Effective mass along ∇x from the ground state's density, in a centred rectangular lattice with plane group c2mm

In the infinite continuum, H = −∇² + (∇²√ρ)/√ρ has ground state √ρ, where

ρ = 1 − 0.4 C₁ − 0.4 C₂
C₁ = cos x cos y
C₂ = cos 2y

The coordinates are the phases of the reciprocal basis vectors, in which ∇² = ∂x² + 1.5∂y². For small k along ∇x the lowest band is φ|k|². Bound φ = m/m*, which is also a mean-field condensate's superfluid fraction at this density.

Bounds are rounded outwards (lower ones down, upper ones up). Percentages come from the printed numbers.

For periodic u, the state √ρ exp(iκ(x + u)) has energy κ²J, where J = ⟨ρ|∇(x + u)|²⟩ is a mean over the cell. The best u is exact to order κ², so φ = min J. Subdivision and a term-by-term estimate prove 0.2 ≤ ρ ≤ 1.46, so φ ≥ 0.2. By Cauchy–Schwarz, any conserved current also gives a lower bound. A uniform one gives φ ≥ 1/⟨1/ρ⟩ ≥ 0.81, and straight streamlines (Leggett) the mean of each line's harmonic mean, φ ≥ 0.94. At fixed x, ρ averages to 1, so no u(x) improves on φ ≤ 1.

Any u has a residual r = ∇·ρ∇(x + u), and correcting it would lower J by exactly ⟨r (−∇·ρ∇)⁻¹ r⟩. Replacing ρ there by its extremes puts the minimum between J − R/0.2 and J − R/1.46, where R = ⟨r (−∇²)⁻¹ r⟩. These four waves are needed, with −∇²f = tf:

wave | t | mean square
f₁ = sin x cos y | 2.5 | 1/4
f₂ = sin 2x | 4 | 1/2
f₃ = sin 2x cos 2y | 10 | 1/4
f₄ = sin x cos 3y | 14.5 | 1/4

∇x·∇C₁ = −f₁ and ∇x·∇C₂ = 0. So u = 0 has r = 0.4 f₁ and R = 0.4²×(1/4)/2.5 ≈ 0.01600, giving 0.920 ≤ φ ≤ 0.990, which gains nothing from below. Next vary u in f₁.

−∇·(C₁∇f₁) = (1/2) f₂ + (5/4) f₃
−∇·(C₂∇f₁) = −(1/4) f₁ + (11/4) f₄

With coefficient c₁, J = 1 − 0.2 c₁ + 0.65 c₁². Near its minimum, u = 0.15 f₁ has J ≈ 0.98463 and
r = 0.01 f₁ + 0.03 f₂ + 0.075 f₃ + 0.165 f₄.
Then R ≈ 0.000733 (64% from f₄, 19% from f₃, 15% from f₂ and the rest from f₁), so 0.9809 ≤ φ ≤ 0.9842. The best u has the symmetry of ∇x·∇ρ, and all such waves up to a cutoff give:

symmetrized waves in u | J ≤ | φ ≥ | φ ≤ | width/(1 − φ) | time
1 with t ≤ 2.5 | 0.9847 | 0.9808 | 0.9841 | 20% | 0.8 ms
3 with t ≤ 10 | 0.9843 | 0.9812 | 0.9839 | 16% | 0.6 ms
7 with t ≤ 22 | 0.98367 | 0.98331 | 0.98362 | 1.9% | 0.7 ms
16 with t ≤ 46.5 | 0.983571 | 0.983533 | 0.983566 | 0.20% | 0.6 ms
36 with t ≤ 112 | 0.9835605 | 0.9835587 | 0.9835603 | 0.0097% | 0.9 ms
81 with t ≤ 250 | 0.98355996 | 0.98355992 | 0.98355995 | 0.00018% | 1 ms

So 1.01671484 ≤ m*/m ≤ 1.01671488. Second order in ρ − 1 gives 1 − 0.01600, which is provably too high, by about 2.7% of 1 − φ. Along ∇y, φ lies in [0.8676, 0.8677], so that direction is heavier.

Changing the modulation gives:

ρ | second order | certified φ
1 − 0.2 C₁ − 0.2 C₂ | 0.9960 | [0.9960, 0.9961]
1 + 0.2 C₁ + 0.2 C₂ | 0.9960 | [0.9958, 0.9959]
1 − 0.4 C₂ | 1 | 1
1 − 0.4 C₁ | 0.9840 | [0.9836, 0.9837]